Weighted clusters for the SU(4) Heisenberg model on the centred pyrochlore lattice, J = (1, 1)

SU(4) spins, each with four colours, sit on the infinite centred pyrochlore lattice (an extra site inside every tetrahedron). Its 3D cell has six sites (A1 to A4, B1, B2), and A2(0,1,0) is A2 shifted by (0,1,0) cells. Each cell's 20 bonds form two symmetry classes:
class 1, J₁ = 1: A1–A2, A1–A2(0,1,0), A1–A3, A1–A3(1,0,0), A1–A4, A1–A4(0,0,−1), A2–A3, A2–A3(1,−1,0), A2–A4, A2–A4(0,−1,−1), A3–A4, A3–A4(−1,0,−1) (making a connected net)
class 2, J₂ = 1: A1–B1, A1–B2, A2–B1(0,−1,0), A2–B2, A3–B1(−1,0,0), A3–B2, A4–B1(0,0,1), A4–B2 (spokes, making a connected net)
H = Σ J Pᵢⱼ counts each bond once. Pᵢⱼ swaps two sites' colours. Bound the ground-state energy per site, e.

Bounds are rounded outwards (lower ones down, upper ones up). Gaps and percentages come from the printed numbers.

Let p₁, p₂ be the means of ⟨P⟩ over each class. Then e = 2p₁ + (4/3)p₂. The contents of Young diagrams with at most four rows show 4p₂ ≥ −3 on a four-arm star (B1, A1, A2(0,1,0), A3(1,0,0), A4(0,0,−1)) and 6p₁ + 2p₂ ≥ −3 on an eight-arm star. Multiplying by 1/6 and 1/3 and summing gives e ≥ −1.5000.

Any state bounds e from above. These repeat a unit along the given cell vectors, perhaps with commuting or disjoint gates on top, so that interval arithmetic can evaluate them on the infinite lattice.
optimized unit | repeated by | e ≤
six unentangled spins | (1,0,0) (0,1,0) (0,0,1) | 0.2084
two 6-site clusters | (1,0,0) (0,1,2) (0,1,0) | −0.6595
two 6-site clusters joined by four 2-site gates | (1,0,0) (1,−1,1) (0,1,1) | −0.7979

For Anderson's cluster bound, spread one cell's total couplings, 12 for p₁ and 8 for p₂, over the matching terms in a cluster, to make an operator W. Averaged over its symmetry copies, ⟨W⟩ = 6e in the ground state, so e ≥ λ/6 for its lowest eigenvalue λ. The weights can be tuned, and other terms added with weights that cancel over equivalent places, since neither changes that average. These are five of 37 clusters tried with tuned weights, each the best trade-off of bound and simplicity in its size range, except IV, picked as a weaker contrast:
I, B1 with its four neighbours: B1, A1, A2(0,1,0), A3(1,0,0), A4(0,0,−1)
II, A1 with six of its eight neighbours: A1, B1, A2(0,1,0), A3(1,0,0), A4(0,0,−1), B2, A2
III, A1 with seven of its eight neighbours: A1, B1, A2(0,1,0), A3(1,0,0), A4(0,0,−1), B2, A3, A4
IV, a class-1 tetrahedron with four of its 17 neighbours: A1, A2, A3, A4, B1, B1(−1,0,0), B1(0,−1,0), B1(0,0,1)
V, A1 with its eight neighbours: A1, B1, B2, A2, A3, A4, A2(0,1,0), A3(1,0,0), A4(0,0,−1)

The table has certified lower bounds on e, with the number of free weights in brackets. The gap is from a row's best bound to the best trial state's energy, relative to 1.6312, that state's depth below the infinite-temperature energy 5/6.
cluster | sites | bonds by class | equal weights | tuned weights | added pair terms | added three-site terms | gap | seconds
I | 5 | 6+4 | −1.6667 | none free | none free | none free | 53% | <0.1
II | 7 | 7+6 | −1.9939 | −1.4856 (8) | −1.4856 (10) | −1.4529 (23) | 40% | 0.7
III | 8 | 9+7 | −2.2632 | −1.4246 (9) | −1.4230 (12) | −1.3617 (34) | 35% | 3
IV | 8 | 6+4 | −2.1325 | none free | none free | none free | 82% | 0.1
V | 9 | 12+8 | −1.6667 | −1.2932 (2) | none free | not run | 30% | 0.8
On V, tuned weights close 43% of the gap from −1.6667 and added pair terms none. The 7 sites of II beat the 8 of IV by 0.6796.

Number the sites of V from 1 to 9. Each row's terms share its weight evenly.
for | terms | equal weight | mean in a ground state of that W | tuned weight
p₁ | 1–4, 1–5, 1–6, 1–7, 1–8, 1–9 | 6 | −0.105 | 9.66
p₁ | 4–5, 4–6, 5–6, 7–8, 7–9, 8–9 | 6 | −0.838 | 2.34
p₂ | 1–2, 1–3 | 2 | −0.128 | 5.6
p₂ | 2–7, 2–8, 2–9, 3–4, 3–5, 3–6 | 6 | −0.681 | 2.4
Equal weights let p₁ be −0.838 on 4–5 but −0.105 on the equivalent 1–4. Tuning gives these two terms the weights 0.39 and 1.6, and both means become −0.203 in a mixture of the tuned W's lowest states. For the Young diagrams [3,2,2,2], [4,2,2,1], [3,3,2,1], [4,3,1,1], [5,2,1,1], W's lowest levels are −7.7608, −7.7577, −7.6867, −7.1764, −6.4346, and no other sector goes below the least of them. With these rounded weights, interval Cholesky factorization proves W ≥ −7.7609, so e ≥ −1.2935. The table's −1.2932 comes from a separate certificate, with the weights tuned to seven decimals.

The best lower bound is the table's entry for V with tuned weights, whose certificate isn't printed. So −1.2932 ≤ e ≤ −0.7979, which is 1.0063 to 1.5016 below the unentangled state's 0.2084.
uncertified mean | optimum of cluster V | best trial state | difference × coefficient in e
p₁ | −0.2032 | −0.1091 | 0.1882
p₂ | −0.6651 | −0.4349 | 0.3069
The last column adds up to 0.4951, which differs from cluster V's gap of 0.4953 owing to rounding.

Retuning cluster III, without added terms, at other values of J₂ gives these bounds, beside its uncertified means:
J₂ | e ≥ | p₁ | p₂
0.25 | −1.1409 | −0.58 | 0.07
0.5 | −1.1580 | −0.53 | −0.13
0.75 | −1.2377 | −0.38 | −0.48
1.25 | −1.6474 | −0.25 | −0.69
1.5 | −1.8772 | −0.25 | −0.69
2 | −2.3397 | −0.24 | −0.69
Used as a trial state at another J₂, the original ground state has energy e + ((4/3)p₂)(J₂ − 1), which can't be below that row's bound. Since e ≤ −0.7979, J₂ = 0.25 gives p₂ ≤ (−1.1409 + 0.7979)/(−1) ≤ 0.343.